Free energy of the spin-½ Heisenberg antiferromagnet in a field on the square lattice with axial second neighbours at T = 4

The infinite square lattice with axial second neighbours has a site at each integer (x,y). Bonds join sites that differ by (1,0), (0,1) or (2,0). Each site has Pauli matrices σ = (X, Y, Z), and H is the sum of σᵢ·σⱼ over bonds and −2 Zᵢ over sites. Bound f = −T ln tr e^(−H/T) per site.

Bounds are rounded outwards (lower ones down, upper ones up). Gaps and their scale Δ come from the printed numbers, and Δ is rounded up.

Cover the lattice with copies of a tile of N sites. The product of their Gibbs states gives Nf ≤ −T ln tr e^(−H_tile/T) + ⟨cut bonds⟩ (Gibbs–Bogoliubov). For a lower bound, put bonds related by H's symmetries in one class, and divide each coupling in the tile by the share of its class that the tiles keep. H is then the mean of that tiling's symmetric images, and as f is concave in H, Nf is at least the scaled tile's free energy.

The tile 1 = (0,0), 2 = (0,1), repeated by (1,0) and (0,2), has these levels, with Sᶻ = ΣZᵢ/2.
total spin 0: −3
total spin 1: 1
These are without the field, which adds −4 Sᶻ.
The trace is 2e^(3/4) + e^(−1/4) + e^(−5/4) ≈ 5.2993, and the cut bonds add 0.5966, so f ≤ −3.0368. It lacks a class of bond, and so gives no lower bound.

The tile 1 = (−1,0), 2 = (0,0), 3 = (1,0), repeated by (3,0) and (0,1), has these levels.
total spin 1/2: −3 (×2)
total spin 3/2: 3
These are without the field, which adds −4 Sᶻ.
The trace is 2e^(5/4) + e^(3/4) + 2e^(1/4) + e^(−1/4) + e^(−5/4) + e^(−9/4) ≈ 12.836, and the cut bonds add 0.4842, so f ≤ −3.2416.

The tile 1 = (−2,0), 2 = (−1,0), 3 = (0,0), 4 = (1,0), repeated by (4,0) and (0,1), has these levels.
total spin 0: −7, −3
total spin 1: −3 (×2), 1
total spin 2: 5
These are without the field, which adds −4 Sᶻ.
The trace is 3e^(7/4) + 5e^(3/4) + 4e^(−1/4) + 2e^(−5/4) + e^(−9/4) + e^(−13/4) ≈ 31.681, and the cut bonds add 0.5146, so f ≤ −3.3270.

The tile 1 = (−2,0), 2 = (−1,0), 3 = (0,0), 4 = (1,0), 5 = (2,0), repeated by (5,0) and (0,1), has these levels.
total spin 1/2: −5 − 2√2, −3 − 2√3, −5, −5 + 2√2, −3 + 2√3
total spin 3/2: −3, 1 − 2√2, 1, 1 + 2√2
total spin 5/2: 7
These are without the field, which adds −4 Sᶻ.
The trace is e^(2.46) + e^(9/4) + e^(2.12) + e^(1.96) + e^(7/4) + … ≈ 78.24, and the cut bonds add 0.600, so f ≤ −3.3678.

These are the bounds from the most compact tiles found, with times that leave out that search.
N | bonds kept | f ≥ | f ≤ | time
2 | 1 of 6 | – | −3.0368 | <0.01 s
3 | 3 of 9 | – | −3.2416 | 0.01 s
4 | 5 of 12 | – | −3.3270 | 0.01 s
5 | 7 of 15 | – | −3.3678 | 0.02 s
6 | 9 of 18 | −5.0385 | −3.4675 | 0.04 s
7 | 11 of 21 | −4.9399 | −3.4738 | 0.06 s
8 | 14 of 24 | −4.7310 | −3.5436 | 0.07 s
9 | 16 of 27 | −4.7301 | −3.5365 | 0.1 s
10 | 19 of 30 | −4.5896 | −3.5827 | 0.3 s
11 | 21 of 33 | −4.6256 | −3.5742 | 1 s
12 | 24 of 36 | −4.5265 | −3.6106 | 4 s

Now order the sites by y, then x. Give each a shield, a few earlier sites, and let h be its bonds to earlier sites plus its field. By strong subadditivity, f is at least the mean over sites of ⟨h⟩ − T[S(site and shield) − S(shield)]. Each term alone is at least −T ln λmax(R), where R is e^(−h/T) traced over the site.
(0,0) has the earlier neighbours (−1,0), (−2,0), (0,−1), and R has eigenvalues 2.206 (×2), 2.575, 2.788 (×2), 3.186, 3.847, 4.560. Its shield then grows by (2,−1), (1,−1), (3,−1).
So −4 ln(4.560) gives f ≥ −6.07. The Markov entropy decomposition instead minimizes that mean over density matrices that agree wherever their images under H's symmetries overlap, with shields grown to k sites. Its gap to the best tiling's f ≤ −3.6106 is given relative to Δ = 1.25, the most that the best lower bound lets f lie below −T ln 2.
k | unknown averages | f ≥ | gap/Δ | time
3 | 37 | −4.2259 | 49% | 0.1 s
4 | 130 | −4.1682 | 45% | 0.3 s
5 | 286 | −4.0351 | 34% | 0.8 s
6 | 1624 | −4.0158 | 32% | 28 s

These are some uncertified averages in the density matrices that attain those bounds.
average | k = 3 | k = 4 | k = 6
⟨XX⟩ on (0,0), (1,0) | −0.162 | −0.196 | −0.147
⟨ZZ⟩ on (0,0), (1,0) | −0.143 | −0.174 | −0.124
⟨XX⟩ on (0,0), (0,1) | −0.341 | −0.323 | −0.290
⟨ZZ⟩ on (0,0), (0,1) | −0.307 | −0.292 | −0.254
⟨XX⟩ on (0,0), (2,0) | −0.279 | −0.232 | −0.247
⟨ZZ⟩ on (0,0), (2,0) | −0.245 | −0.205 | −0.213
⟨Z⟩ on (0,0) | 0.144 | 0.146 | 0.150
⟨ZZ⟩ on (0,0), (2,−1) | 0.251 | 0.143 | 0.124
⟨ZZ⟩ on (−1,0), (0,−1) | 0.171 | 0.267 | 0.069

With translations as the only lattice symmetry, k = 4 gives −4.1734. For comparison, the high-temperature series −T ln 2 − (13/2)T⁻¹ + 12T⁻² − (443/12)T⁻³ is no bound. It is set beside the bounds on f here.
T | k = 4 ≥ | tiles ≤ | series
16 | −11.518 | −11.364 | −11.459
8 | −6.338 | −6.039 | −6.242
4 | −4.169 | −3.610 | −4.224
2 | −3.624 | −2.678 | −6.251
1 | −3.754 | −2.419 | −32.110